Weighted cluster bounds for the infinite-U Hubbard model on a chain with pentagons and five sites per cell at n = 4/5

Spin-½ electrons move on an infinite one-dimensional lattice with sites A, B, C, D and E in each cell, and the operators c are projected so that no site is doubly occupied. Each cell's bonds, with the far end's cell offset in brackets, are of four types:
  α: A–C, D–E
  β: B–C, D–B(1)
  γ: C–D
  δ: C–D(1)
Coordination numbers are 1 for A and E, 2 for B, and 4 for C and D.

  H = −Σ_bonds t T_ij,

with T_ij = Σ_σ (c†_iσ c_jσ + h.c.) and n_i = n_i↑ + n_i↓. Here t = −1. There are n = 4/5 electrons per site, or 4 per cell, and e is the ground-state energy per site. How well do clusters of 2 to 10 sites bound e from below?

Bounds are rounded outwards (lower ones down, upper ones up), and levels are rounded down unless marked “about”; a tiny safety margin can shift even round values. Unless stated otherwise, gaps and percentages come from the printed numbers.

Single bonds. Sharing each site's terms equally among its bonds writes H − μ Σ n_i, with μ = 2.8, as a sum of two-site operators h.
  α, 2 per cell (1 = A, 2 = C): h = T_12 − 2.8 n_1 − 0.7 n_2. With N = 0 to 2 electrons the lowest levels are 0, −3.2 and −3.5.
  β, 2 per cell (1 = B, 2 = C): h = T_12 − 1.4 n_1 − 0.7 n_2. The levels are 0, −1.05 − 0.05√449 ≥ −2.1095 and −2.1.
  γ, 1 per cell (1 = C, 2 = D): h = T_12 − 0.7(n_1 + n_2). The levels are 0, −1.7 and −1.4.
  δ, 1 per cell (1 = C, 2 = D): the same h as γ.
A cell has ⟨Σ n_i⟩ = 4, so e ≥ [2 × (−3.5) + 2 × (−2.1095) − 1.7 − 1.7 + 2.8 × 4]/5 = −0.6838.

Upper bounds come from trial states. Uncorrelated sites, filled at random, have energy 0. A Fermi sea with one fixed spin direction on each site (a net spin of 0.40 per site) gives e ≤ −0.4387. Matrix-product states of bond dimension 16, 40 and 100 give e ≤ −0.4546, −0.4614 and −0.4620. A gap is the distance from a lower bound to −0.4620, relative to the energy 0.4620 gained over the uncorrelated sites.

Anderson's clusters. Averaging a ground state over the lattice's symmetries keeps its energy and gives equivalent terms equal means. The equivalent sites are A ~ E and C ~ D. So if a cluster operator h has the same total coefficient, for each type of term, as one cell of H − μ Σ n_i, then 5e − 4μ = ⟨h⟩, which is at least the lowest level λ of h over all sectors of particle number and Sᶻ. Each bound has its own best μ, and a cluster's means refer to a mixture of the lowest states of h with the right density. Several clusters (I, II, …) may share h, and then their λ add. In equal sharing, each of them counts once for every symmetric copy that it has per cell. The table gives the lower bound on e when each total is shared equally, and when the shares are optimized. Sites are named by position, so B1 is site B of cell 1.
row | sites | shape | bonds | largest sector | equal weights | optimized | gap | seconds
(a) | A0 C0 D0; B0 C0 D1 | path; path | 1α 1γ; 1β 1δ | 6 | −0.6429 | −0.6001 | 30% | <0.1
(b) | A0 B0 C0; C0 D0 D1 | path; path | 1α 1β; 1γ 1δ | 6 | −0.6572 | −0.5933 | 28% | <0.1
(c) | A0 C0 D0 B1; A0 C0 D1 E1 | path; path | 1α 1β 1γ; 2α 1δ | 12 | −0.6241 | −0.6001 | 30% | <0.1
(d) | A0 B0 C0 D0; A0 C0 D1 E1 | star; path | 1α 1β 1γ; 2α 1δ | 12 | −0.6463 | −0.6001 | 30% | <0.1
(e) | A0 C0 D0 B1 D1 | tree | 1α 1β 1γ 1δ | 30 | −0.5826 | −0.5504 | 19% | <0.1
(f) | A0 B0 C0 D0 D1 | star | 1α 1β 1γ 1δ | 30 | −0.6340 | −0.5375 | 16% | <0.1
(g) | A0 C0 D0 B1 C1 D1 | 5-ring, one dangling site | 1α 2β 2γ 1δ | 90 | −0.5474 | −0.5247 | 14% | 0.1
(h) | C0 C1 D1 E1 B2 C2 | tree | 1α 2β 1γ 1δ | 90 | −0.5819 | −0.5208 | 13% | 0.2
(i) | A0 C0 D0 B1 C1 D1 E1 | 5-ring, two dangling sites | 2α 2β 2γ 1δ | 210 | −0.5276 | −0.5207 | 13% | 0.2
(j) | C0 A1 C1 D1 E1 B2 C2 | tree | 2α 2β 1γ 1δ | 210 | −0.5433 | −0.5150 | 11% | 0.4
(k) | A0 C0 D0 E0 B1 C1 D1 E1 | 5-ring, three dangling sites | 3α 2β 2γ 1δ | 560 | −0.5218 | −0.5182 | 12% | 0.5
(l) | C0 A1 B1 C1 D1 E1 B2 D2 | tree | 2α 2β 1γ 2δ | 560 | −0.5831 | −0.5151 | 11% | 0.5
(m) | C0 D0 A1 B1 C1 D1 B2 C2 D2 | two 5-rings, one dangling site | 1α 4β 3γ 2δ | 1680 | −0.5504 | −0.4980 | 7.8% | 3
(n) | A0 B0 C0 D0 B1 C1 D1 E1 B2 | 5-ring, four dangling sites | 2α 4β 2γ 1δ | 1680 | −0.5342 | −0.5036 | 9.0% | 0.7
(o) | C0 D0 A1 B1 C1 D1 E1 B2 C2 D2 | two 5-rings, two dangling sites | 2α 4β 3γ 2δ | 4200 | −0.5238 | −0.4906 | 6.2% | 6
With equal weights (d), (f), (l), (m), (n) and (o) each lose to some smaller cluster. Optimized, (h) with 6 sites beats every equal-weight row. At equal size, optimized (h) beats (g), (j) beats (i) and (l) beats (k) despite having fewer bonds.

Number the sites as listed, from 1. Row (a) has bonds α 12, γ 23 in I and β 12, δ 23 in II. Its optimized weights, at μ = 3, round to
  h on I = 2 T_12 + T_23 − 6 n_1 − 1.67 n_2 − n_3.
  h on II = 2 T_12 + T_23 − 3 n_1 − 2.33 n_2 − n_3.
With 0, 1, 2, … electrons the lowest levels are about 0.00, −6.81, −8.668, −8.670 on I; 0.00, −4.81, −6.331, −6.330 on II. The proved minima give e ≥ [−8.6701 − 6.3314 + 3 × 4]/5 = −0.6003. A separate certificate, not shown, has less rounded coefficients, and its own minima over all particle numbers give −0.6001.

Row (g) has bonds α 12, β 34 45, γ 23 56, δ 26. Its optimized weights, at μ = 2.05, round to
  h = 2 T_12 + 1.03 T_34 + 0.97 T_45 + 0.53 T_23 + 0.47 T_56 + T_26 − 4.1 n_1 − 2.05 n_4 − 1.78 n_2 − 0.75 n_3 − 0.71 n_5 − 0.86 n_6.
The levels are about 0.00, −5.33, −8.30, −10.08, −10.824, −10.822, −10.25. The proved minimum gives e ≥ [−10.8240 + 2.05 × 4]/5 = −0.5248. A separate certificate with less rounded coefficients gives −0.5247.

Row (h) has bonds α 34, β 35 56, γ 23, δ 13. Its optimized weights, at μ = 1.67, round to
  h = 2 T_34 + 1.34 T_35 + 0.66 T_56 + T_23 + T_13 − 3.34 n_4 − 1.67 n_5 − 0.29 n_1 − 0.28 n_2 − 2.44 n_3 − 0.33 n_6.
The levels are about 0.00, −5.34, −7.81, −8.96, −9.285, −9.283, −8.35. The proved minimum gives e ≥ [−9.2846 + 1.67 × 4]/5 ≥ −0.5210. A separate certificate with less rounded coefficients gives −0.5208.

Row (m) has bonds α 35, β 24 45 67 78, γ 12 56 89, δ 16 59. In its certificate, at μ = 1.69, h is the sum over rows of the coefficient times the average of the operators.
operators | equal share | mean at equal shares (uncertified) | optimized coefficient, rounded
T_ij on β bonds, total 2:
  T_24 | 1/4 | −0.20 | 0.42
  T_45 | 1/4 | −0.44 | 0.76
  T_67 | 1/4 | −0.48 | 0.53
  T_78 | 1/4 | −0.33 | 0.29
T_ij on γ bonds, total 1:
  T_12 | 1/3 | −0.33 | 0.13
  T_56 | 1/3 | −0.30 | 0.7
  T_89 | 1/3 | −0.21 | 0.17
T_ij on δ bonds, total 1:
  T_16 | 1/2 | −0.53 | 0.41
  T_59 | 1/2 | −0.48 | 0.59
n_i on B, total −1.69:
  n_4 | 1/2 | 0.89 | −1
  n_7 | 1/2 | 0.81 | −0.69
n_i on C and D, total −3.38:
  n_1 | 1/6 | 0.77 | −0.2
  n_2 | 1/6 | 0.87 | −0.2
  n_5 | 1/6 | 0.38 | −1.86
  n_6 | 1/6 | 0.67 | −0.69
  n_8 | 1/6 | 0.85 | −0.17
  n_9 | 1/6 | 0.87 | −0.26
The terms that leave no choice add 2 T_35 − 3.38 n_3.
The levels are about 0.00, −4.88, −6.59, −7.85, −8.60, −9.08, −9.250, −9.250, −9.06, −8.45. The proved minimum gives e ≥ [−9.2502 + 1.69 × 4]/5 ≥ −0.4981. A separate certificate with less rounded coefficients gives −0.4980. Equal weights let ⟨n_9⟩ exceed ⟨n_5⟩ by 0.49, and the optimum brings both to about 0.67.

Reweighting (m) gains 0.0524, or 59% of its gap at equal weights. By the unrounded bounds of separate runs, reweighting only n_i gives 86% of that gain and only T_ij gives 18%.

The gap 0.0360 of (m) splits among the terms of H by the difference of their uncertified means:
term | coefficient per site | mean in the bound | in the best trial state | part of the gap
T_ij on α bonds | 0.4 | −0.329 | −0.297 | 0.013
T_ij on β bonds | 0.4 | −0.413 | −0.398 | 0.006
T_ij on γ bonds | 0.2 | −0.468 | −0.476 | −0.002
T_ij on δ bonds | 0.2 | −0.538 | −0.445 | 0.019

Result: −0.4906 ≤ e ≤ −0.4620, a gap of 6.2%. The lower bound comes from row (o), by a separate certificate that is not shown. The best mean-field energy found, −0.4387, is too high by 0.0233 to 0.0519.